Ranking five arrangements of two electrons on five charges 2/3 at R = 2.5 bohr

Two electrons (three for doublets and quartets) move in the continuum around fixed charges Z = 2/3, 2/3, 2/3, 2/3 and 2/3. In atomic units Ĥ is the sum of h = −∇²/2 − ΣZ/r for each electron and the Coulomb energies among the electrons and among the centres. With R = 2.5, the shapes are:
(a) X(1), X(2), X(3), X(4) and X(5) lie on a line in that order, with spacing R (D∞h)
(b) X(1) and X(2) are the poles of a trigonal bipyramid with every edge R, and X(3), X(4) and X(5) go round its equator (D3h)
(c) X(2), X(3), X(4) and X(5) go round a square, at a distance R from X(1) at its centre (D4h, in the xy plane, with X(2) at (2.50, 0, 0))
(d) X(1), X(2), X(3), X(4) and X(5) go round a regular pentagon of side R (D5h)
(e) X(2), X(3), X(4) and X(5) form a regular tetrahedron, at a distance R from X(1) at its centre (Td)
How are their lowest singlets, triplets, doublets and quartets ordered?

Bounds are rounded outwards (lower ones down, upper ones up). Widths come from the printed bounds.

Each shape's own Coulomb energy, and certified bounds on its lowest one-electron levels, are:

shape | centres' energy | lower bounds on the levels of h
(a) | 4·(4/9)/2.5 + 3·(4/9)/5 + 2·(4/9)/7.5 + (4/9)/10 ≈ 1.141 | 1σg −1.0456, 1σu −0.9181, 2σg −0.7736
(b) | 9·(4/9)/2.5 + (4/9)/4.082 ≈ 1.709 | 1a₁′ −1.4611, 1a₂″ −1.0513, 1e′ −0.9788
(c) | 4·(4/9)/2.5 + 4·(4/9)/3.536 + 2·(4/9)/5 ≈ 1.392 | 1a₁g −1.2645, 1eu −0.9389, 1b₁g −0.7340
(d) | 5·(4/9)/2.5 + 5·(4/9)/4.045 ≈ 1.438 | 1a₁′ −1.2468, 1e₁′ −0.9934, 1a₂″ −0.7323
(e) | 4·(4/9)/2.5 + 6·(4/9)/4.082 ≈ 1.364 | 1a₁ −1.2564, 1t₂ −0.8899, 2a₁ −0.6779

The electrons' repulsion is positive, so filling those levels gives a lower bound, called bare. Bazley's bound restores part of the repulsion, by the Cauchy–Schwarz inequality 1/r₁₂ ≥ (Q r₁₂ Q)⁻¹ on a set Q of orbital pairs. Correlated Gaussians give the upper bound. If that lies below Bazley's bound ρ on the next level of the same symmetry (or a later one, if several are treated together), their residual, weighted by the inverse kinetic energy, gives a third lower bound (Temple and Lehmann). The lowest singlet has no node and so is totally symmetric, while for other spins the lower bounds are taken over every symmetry and Gaussians are tried in the likeliest. The leading configurations' weights are uncertified. Energies below include the centres' own, unrounded. Each enclosure's width is divided by the difference between the table's highest and lowest upper bounds, and braces group overlapping enclosures.

singlet | lowest found | bare | Bazley | best enclosure | width
(a) | ¹Σg⁺ (1σg)² 67% | −0.951 | −0.634 | [−0.6297221, −0.6297098] | 0.012%
(b) | ¹A₁′ (1a₁′)² 93% | −1.214 | −0.746 | [−0.7318805, −0.7318263] | 0.053%
(c) | ¹A₁g (1a₁g)² 89% | −1.138 | −0.712 | [−0.70221095, −0.70220572] | 0.0051%
(d) | ¹A₁′ (1a₁′)² 91% | −1.056 | −0.677 | [−0.67077865, −0.67077707] | 0.0015%
(e) | ¹A₁ (1a₁)² 90% | −1.149 | −0.716 | [−0.707284, −0.707263] | 0.021%

So (b) < (e) < (c) < (d) < (a), with (b) the lowest of these by at least 0.0245423. Of 10 comparisons with the upper bounds, the bare bounds settle 0, Bazley's 9 and the best 10. Without the centres' energy the order is (b) < (d) < (c) < (e) < (a).

triplet | lowest found | bare | Bazley | best enclosure | width
(a) | ³Σu⁺ 1σg 1σu 92% | −0.823 | −0.609 | [−0.60746326, −0.60745740] | 0.0044%
(b) | ³A₂″ 1a₁′ 1a₂″ 97% | −0.804 | −0.479 | [−0.4728401, −0.4727792] | 0.045%
(c) | ³Eu 1a₁g 1eu 96% | −0.812 | −0.521 | [−0.51765642, −0.51765161] | 0.0036%
(d) | ³E₁′ 1a₁′ 1e₁′ 97% | −0.802 | −0.521 | [−0.51855236, −0.51854392] | 0.0063%
(e) | ³T₂ 1a₁ 1t₂ 96% | −0.782 | −0.487 | [−0.4842976, −0.4842713] | 0.020%

So (a) < (d) < (c) < (e) < (b), with (a) the lowest of these by at least 0.08890504. Of 10 comparisons with the upper bounds, the bare bounds settle 0, Bazley's 9 and the best 10. Without the centres' energy the order is (b) < (d) < (c) < (e) < (a).

doublet | lowest found | bare | Bazley | best enclosure | width
(b) | ²A₂″ | −2.265 | −1.120 | [−1.120, −1.0939] | 31%
(c) | ²Eu | −2.077 | −1.057 | [−1.057, −1.0411] | 19%
(d) | ²E₁′ | −2.049 | −1.059 | [−1.059, −1.0458] | 16%
(e) | ²T₂ | −2.039 | −1.022 | [−1.022, −1.0093] | 15%

No doublet was sought for (a). For the others (b) < {(d), (c)} < (e), with (b) the lowest of these by at least 0.0349. Of 6 comparisons with the upper bounds, the bare bounds settle 0, Bazley's 5 and the best 5. Without the centres' energy the order is (b) < (d) < (c) < (e).

quartet | lowest found | bare | Bazley | best enclosure | width
(b) | ⁴E″ | −1.783 | −0.827 | [−0.827, −0.8135] | 10%
(c) | ⁴A₂g | −1.751 | −0.917 | [−0.91489, −0.90943] | 4.1%
(d) | ⁴A₂′ | −1.796 | −0.953 | [−0.94945, −0.94705] | 1.8%
(e) | ⁴T₁ | −1.672 | −0.849 | [−0.84597, −0.84301] | 2.2%

No quartet was sought for (a). For the others (d) < (c) < (e) < (b), with (d) the lowest of these by at least 0.03216. Of 6 comparisons with the upper bounds, the bare bounds settle 0, Bazley's 6 and the best 6. Without the centres' energy the order is (b) < (d) < (c) < (e).